Effective mass along ∇x from the ground state's density, in a hexagonal lattice with plane group p3

In the infinite continuum, H = −∇² + (∇²√ρ)/√ρ has ground state √ρ, where

ρ = 1 + 0.15 C₁ − 0.15 C₂ + 0.06 C₃ + 0.06 C₄
C₁ = sin x − sin y − sin(x − y)
C₂ = cos(2x − y) + cos(x − 2y) + cos(x + y)
C₃ = sin(2x − y) − sin(x − 2y) − sin(x + y)
C₄ = sin 2x − sin 2y − sin(2x − 2y)

The coordinates are the phases of the reciprocal basis vectors, in which ∇² = ∂x² + ∂x∂y + ∂y². For small k along ∇x the lowest band is φ|k|². Bound φ = m/m*, which is also a mean-field condensate's superfluid fraction at this density.

Bounds are rounded outwards (lower ones down, upper ones up). Percentages come from the printed numbers.

For periodic u, the state √ρ exp(iκ(x + u)) has energy κ²J, where J = ⟨ρ|∇(x + u)|²⟩ is a mean over the cell. The best u is exact to order κ², so φ = min J. Subdividing the cell proves 0.31 ≤ ρ ≤ 1.52, so φ ≥ 0.31. By Cauchy–Schwarz, any conserved current also gives a lower bound. A uniform one gives φ ≥ 1/⟨1/ρ⟩ ≥ 0.90. At fixed x, ρ averages to 1 + 0.15 sin x + 0.06 sin 2x, so the best u(x) gives the harmonic mean of that, φ ≤ 0.987.

Any u has a residual r = ∇·ρ∇(x + u), and correcting it would lower J by exactly ⟨r (−∇·ρ∇)⁻¹ r⟩. Replacing ρ there by its extremes puts the minimum between J − R/0.31 and J − R/1.52, where R = ⟨r (−∇²)⁻¹ r⟩. These 44 waves are needed, with −∇²f = tf:

wave | t | mean square
f₁ = cos x | 1 | 1/2
f₂ = cos(x − y) | 1 | 1/2
f₃ = cos y | 1 | 1/2
f₄ = cos(2x − y) | 3 | 1/2
f₅ = sin(2x − y) | 3 | 1/2
f₆ = cos(x + y) | 3 | 1/2
f₇ = sin(x + y) | 3 | 1/2
f₈ = cos 2x | 4 | 1/2
f₉ = cos(2x − 2y) | 4 | 1/2
f₁₀ = cos 2y | 4 | 1/2
f₁₁ = sin x | 1 | 1/2
f₁₂ = sin(x − y) | 1 | 1/2
f₁₃ = sin y | 1 | 1/2
f₁₄ = cos(x − 2y) | 3 | 1/2
f₁₅ = sin(x − 2y) | 3 | 1/2
f₁₆ = sin 2x | 4 | 1/2
f₁₇ = sin(2x − 2y) | 4 | 1/2
f₁₈ = sin 2y | 4 | 1/2
f₁₉ = cos(3x − y) | 7 | 1/2
f₂₀ = sin(3x − y) | 7 | 1/2
f₂₁ = cos(3x − 2y) | 7 | 1/2
f₂₂ = sin(3x − 2y) | 7 | 1/2
f₂₃ = cos(2x + y) | 7 | 1/2
f₂₄ = sin(2x + y) | 7 | 1/2
f₂₅ = cos(2x − 3y) | 7 | 1/2
f₂₆ = sin(2x − 3y) | 7 | 1/2
f₂₇ = cos(x + 2y) | 7 | 1/2
f₂₈ = sin(x + 2y) | 7 | 1/2
f₂₉ = cos(x − 3y) | 7 | 1/2
f₃₀ = sin(x − 3y) | 7 | 1/2
f₃₁ = cos 3x | 9 | 1/2
f₃₂ = sin 3x | 9 | 1/2
f₃₃ = cos(3x − 3y) | 9 | 1/2
f₃₄ = sin(3x − 3y) | 9 | 1/2
f₃₅ = cos 3y | 9 | 1/2
f₃₆ = sin 3y | 9 | 1/2
f₃₇ = cos(4x − 2y) | 12 | 1/2
f₃₈ = sin(4x − 2y) | 12 | 1/2
f₃₉ = cos(2x + 2y) | 12 | 1/2
f₄₀ = sin(2x + 2y) | 12 | 1/2
f₄₁ = cos(4x − y) | 13 | 1/2
f₄₂ = cos(4x − 3y) | 13 | 1/2
f₄₃ = cos(3x + y) | 13 | 1/2
f₄₄ = cos(x + 3y) | 13 | 1/2

∇x·∇C₁ = f₁ − 0.5 f₂ − 0.5 f₃, ∇x·∇C₂ = −1.5 f₅ − 1.5 f₇, ∇x·∇C₃ = 1.5 f₄ − 1.5 f₆ and ∇x·∇C₄ = 2 f₈ − f₉ − f₁₀. So u = 0 has r = 0.15 f₁ − 0.075 f₂ − 0.075 f₃ + 0.09 f₄ + 0.225 f₅ − 0.09 f₆ + 0.225 f₇ + 0.12 f₈ − 0.06 f₉ − 0.06 f₁₀ and R = 0.15²×(1/2)/1 + 0.075²×(1/2)/1 + 0.075²×(1/2)/1 + 0.09²×(1/2)/3 + 0.225²×(1/2)/3 + 0.09²×(1/2)/3 + 0.225²×(1/2)/3 + 0.12²×(1/2)/4 + 0.06²×(1/2)/4 + 0.06²×(1/2)/4 ≈ 0.03915, giving 0.873 ≤ φ ≤ 0.975, which gains nothing from below. Next vary u in f₁, f₂, f₅ and f₇.

−∇·(C₁∇f₁) = −(3/4) f₅ − (3/4) f₇ + (1/4) f₁₂ + (1/4) f₁₃ + f₁₆
−∇·(C₂∇f₁) = −(1/4) f₂ − (1/4) f₃ + (1/2) f₉ + (1/2) f₁₀ + (5/4) f₁₉ + (5/4) f₂₃
−∇·(C₃∇f₁) = −(1/4) f₁₂ + (1/4) f₁₃ − (1/2) f₁₇ + (1/2) f₁₈ + (5/4) f₂₀ − (5/4) f₂₄
−∇·(C₄∇f₁) = −(1/2) f₁₁ − f₂₂ − f₂₈ + (3/2) f₃₂
−∇·(C₁∇f₂) = (3/4) f₅ − (1/4) f₁₁ + (1/4) f₁₃ + (3/4) f₁₅ − f₁₇
−∇·(C₂∇f₂) = −(1/4) f₁ − (1/4) f₃ + (1/2) f₈ + (1/2) f₁₀ + (5/4) f₂₁ + (5/4) f₂₅
−∇·(C₃∇f₂) = −(1/4) f₁₁ − (1/4) f₁₃ − (1/2) f₁₆ − (1/2) f₁₈ + (5/4) f₂₂ − (5/4) f₂₆
−∇·(C₄∇f₂) = (1/2) f₁₂ + f₂₀ + f₃₀ − (3/2) f₃₄
−∇·(C₁∇f₅) = −(3/4) f₁ + (3/4) f₂ + (3/2) f₈ − (3/2) f₉ − (9/4) f₁₉ + (9/4) f₂₁
−∇·(C₂∇f₅) = (3/4) f₇ + (3/4) f₁₅ + (9/4) f₃₂ + (9/4) f₃₄ + 3 f₃₈
−∇·(C₃∇f₅) = −(3/4) f₆ − (3/4) f₁₄ + (9/4) f₃₁ + (9/4) f₃₃ − 3 f₃₇
−∇·(C₄∇f₅) = (3/2) f₂₃ − (3/2) f₂₅ − 3 f₄₁ + 3 f₄₂
−∇·(C₁∇f₇) = −(3/4) f₁ + (3/4) f₃ + (3/2) f₈ − (3/2) f₁₀ − (9/4) f₂₃ + (9/4) f₂₇
−∇·(C₂∇f₇) = (3/4) f₅ − (3/4) f₁₅ + (9/4) f₃₂ + (9/4) f₃₆ + 3 f₄₀
−∇·(C₃∇f₇) = (3/4) f₄ + (3/4) f₁₄ − (9/4) f₃₁ − (9/4) f₃₅ + 3 f₃₉
−∇·(C₄∇f₇) = (3/2) f₁₉ − (3/2) f₂₉ − 3 f₄₃ + 3 f₄₄

With coefficients c₁, c₂, c₅ and c₇, J = 1 − 0.15 c₁ + 0.075 c₂ − 0.225 c₅ − 0.225 c₇ + 0.5 c₁² + 0.0375 c₁c₂ − 0.1125 c₁c₅ − 0.1125 c₁c₇ + 0.5 c₂² + 0.1125 c₂c₅ + 1.5 c₅² − 0.1125 c₅c₇ + 1.5 c₇². Near its minimum, u = 0.17 f₁ − 0.09 f₂ + 0.09 f₅ + 0.08 f₇ has J ≈ 0.9642 and
r = 0.0025 f₁ − 0.0015 f₂ − 0.087 f₃ + 0.0864 f₄ − 0.00675 f₅ − 0.08595 f₆ + 0.01425 f₇ + 0.075 f₈ − 0.027 f₉ − 0.036 f₁₀ + 0.000375 f₁₁ − 0.001125 f₁₂ − 0.0069 f₁₃ + 0.00045 f₁₄ + 0.01125 f₁₅ − 0.0282 f₁₆ − 0.0084 f₁₇ − 0.0078 f₁₈ + 0.05505 f₁₉ − 0.00735 f₂₀ − 0.04725 f₂₁ + 0.01695 f₂₂ + 0.050775 f₂₃ + 0.01275 f₂₄ − 0.008775 f₂₅ − 0.00675 f₂₆ − 0.027 f₂₇ + 0.0102 f₂₈ + 0.0072 f₂₉ + 0.0054 f₃₀ − 0.00135 f₃₁ + 0.042075 f₃₂ − 0.01215 f₃₃ + 0.022275 f₃₄ + 0.0108 f₃₅ + 0.027 f₃₆ + 0.0162 f₃₇ + 0.0405 f₃₈ − 0.0144 f₃₉ + 0.036 f₄₀ + 0.0162 f₄₁ − 0.0162 f₄₂ + 0.0144 f₄₃ − 0.0144 f₄₄.
Then R ≈ 0.00845 (its largest parts being 45% from f₃, 15% from f₄ and 15% from f₆), so 0.936 ≤ φ ≤ 0.959. The best u has the symmetry of ∇x·∇ρ, and all such waves up to a cutoff give:

symmetrized waves in u | J ≤ | φ ≥ | φ ≤ | width/(1 − φ) | time
18 with t ≤ 4 | 0.9569 | 0.9526 | 0.9561 | 7.8% | 1 ms
42 with t ≤ 12 | 0.95541 | 0.95516 | 0.95536 | 0.45% | 2 ms
96 with t ≤ 27 | 0.9553119 | 0.9553046 | 0.9553105 | 0.013% | 2 ms
222 with t ≤ 61 | 0.95530896 | 0.95530890 | 0.95530895 | 0.00011% | 12 ms

So 1.04678177 ≤ m*/m ≤ 1.04678184. Second order in ρ − 1 gives 1 − 0.03915, which is provably too high, by about 12% of 1 − φ.

Changing the modulation gives:

ρ | second order | certified φ
1 + 0.075 C₁ − 0.075 C₂ + 0.03 C₃ + 0.03 C₄ | 0.9902 | [0.9897, 0.9898]
1 − 0.075 C₁ + 0.075 C₂ − 0.03 C₃ − 0.03 C₄ | 0.9902 | [0.9904, 0.9905]
1 − 0.15 C₂ + 0.06 C₃ + 0.06 C₄ | 0.9777 | [0.9765, 0.9766]
1 + 0.15 C₁ + 0.06 C₃ + 0.06 C₄ | 0.9777 | [0.9772, 0.9773]
1 + 0.15 C₁ − 0.15 C₂ + 0.06 C₄ | 0.9636 | [0.9579, 0.9580]
1 + 0.15 C₁ − 0.15 C₂ + 0.06 C₃ | 0.9636 | [0.9541, 0.9542]